Sum-rule bounds on the polarizability of BiN

BiN has a bond of 1.90 Å, with z pointing from Bi to N. Ĥ is the Coulomb Hamiltonian of 8 electrons (22 more are frozen) in 8 orbitals: 6σ² 7σ² 3π⁴ of Hartree–Fock (RHF) in def2-TZVPD (whose core potential replaces a further 60 electrons, not counted in the labels), and the 4 virtual combinations spanning their coupled response to an electric field along z. Its rounded integrals define a finite-basis problem, not the continuum one. Energies are in Eh, with totals counted from E(RHF) = −267.903 Eh. The Fock levels are 6σ −0.668, 7σ −0.399, 3π −0.349, v₁ 0.059, v₂ 0.132 and v₃ 0.431. Percentages are uncertified weights of vectors in excitations i → a of the RHF determinant (only the largest are listed).

ψ is the lowest of 492 ¹A₁ states (in C₂v). An excited state n, at ω above it, has strength s = |⟨n|Z|ψ⟩|², where Z sums the electrons' coordinates. Bound α_zz = 2Σs/ω in atomic units, from the sums m_k = Σsωᵏ, which are expectation values in ψ, and a sharp floor under ω. Bounds are rounded outwards. Widths are taken from the printed bounds; other table entries, intermediate steps and diagnostics use unrounded values.

Z takes ψ into 491 excited ¹A₁ states, as 53% 3π → v₁ and 36% 7σ → v₂. The lowest (95% 3π → v₁) has ω ≥ Δ = 0.187. Both ψ and Δ come from an untimed diagonalization, and are then verified. The sums are m₀ = 11.7092, m₁ = 4.29918, m₂ = 1.62244 and m₃ = 0.650906. Putting every ω at Δ gives Unsöld's α_zz ≤ 2m₀/Δ = 23.418/0.187 ≈ 126. The mean is a₁ = m₁/m₀ = 0.36716, so by convexity α_zz ≥ 23.418/0.36716 ≈ 63.7. With the variance b₁² = m₂/m₀ − a₁² ≈ 0.00375, the worst case is a 2×2 matrix with elements a₁, b₁ and a* that has one level at Δ. That needs a* = 0.187 + 0.00375/(0.36716 − 0.187) ≈ 0.2078, so α_zz ≤ 23.418/(0.36716 − 0.00375/0.2078) ≈ 67.1. From m₃ the true element is a₂ ≈ 0.8894, and 23.418/(0.36716 − 0.00375/0.8894) ≈ 64.52 is a lower bound again. In general the sums through m_2k fix k Lanczos steps, and α_zz = 2m₀/(a₁ − b₁²/(a₂ − b₂²/…)). As the derivatives of 1/ω alternate in sign, this is too low when cut off after a_k (Gauss), and too high when closed by the a* that puts a pole at Δ (Radau):
k | a_k | b_k | a* | α_zz ≥ | ≤ | width/middle
1 | 0.3672 | 0.06125 | 0.2078 | 63.7 | 67.1 | 5.2%
2 | 0.8894 | 0.4097 | 0.4333 | 64.52 | 65.11 | 0.91%
3 | 1.403 | 0.7360 | 0.7457 | 64.63 | 64.82 | 0.29%
4 | 1.648 | 0.8690 | 1.024 | 64.683 | 64.753 | 0.11%
5 | 2.036 | 0.9807 | 1.138 | 64.702 | 64.732 | 0.046%
6 | 2.328 | 1.019 | 1.059 | 64.710 | 64.723 | 0.020%

The 6 steps take 0.9 ms. At k = 2, Gauss puts the rounded strengths 11.55 at 0.360 and 0.15 at 0.896, and Radau 0.35 at 0.187, 11.31 at 0.369 and 0.06 at 1.134. The uncertified spectrum's main lines are 0.320 at 0.259 (51% 3π → v₁), 10.8 at 0.361 (48% 7σ → v₂) and 0.278 at 0.408 (90% 3π² → v₁²). Radau's pole at Δ gives 5.7% of its bound, but that level is dark. The upper side has 67% of the unrounded slack. The oscillator strengths sum to 2m₁ = 8.60, against 8 active electrons, and Kirkwood's continuum formula 4m₀²/8 = 68.55 is no lower bound here: it exceeds the upper one.

For comparison, coupled Hartree–Fock with all explicit electrons and all of def2-TZVPD gives α_zz = 65.1 (uncertified). At a frequency ν < 0.187, 2/ω becomes 1/(ω − ν) + 1/(ω + ν). At k = 6, the ν² coefficient of α_zz lies in [507.4, 510.4], and α_zz(ν) in:
ν | k = 1 | k = 2 | k = 6
0.056 | [65.3, 69.6] | [66.11, 66.92] | [66.343, 66.367]
0.11 | [70.0, 78.7] | [71.1, 73.1] | [71.51, 71.63]
0.17 | [81.1, 141.8] | [82.9, 99.4] | [83.8, 85.8]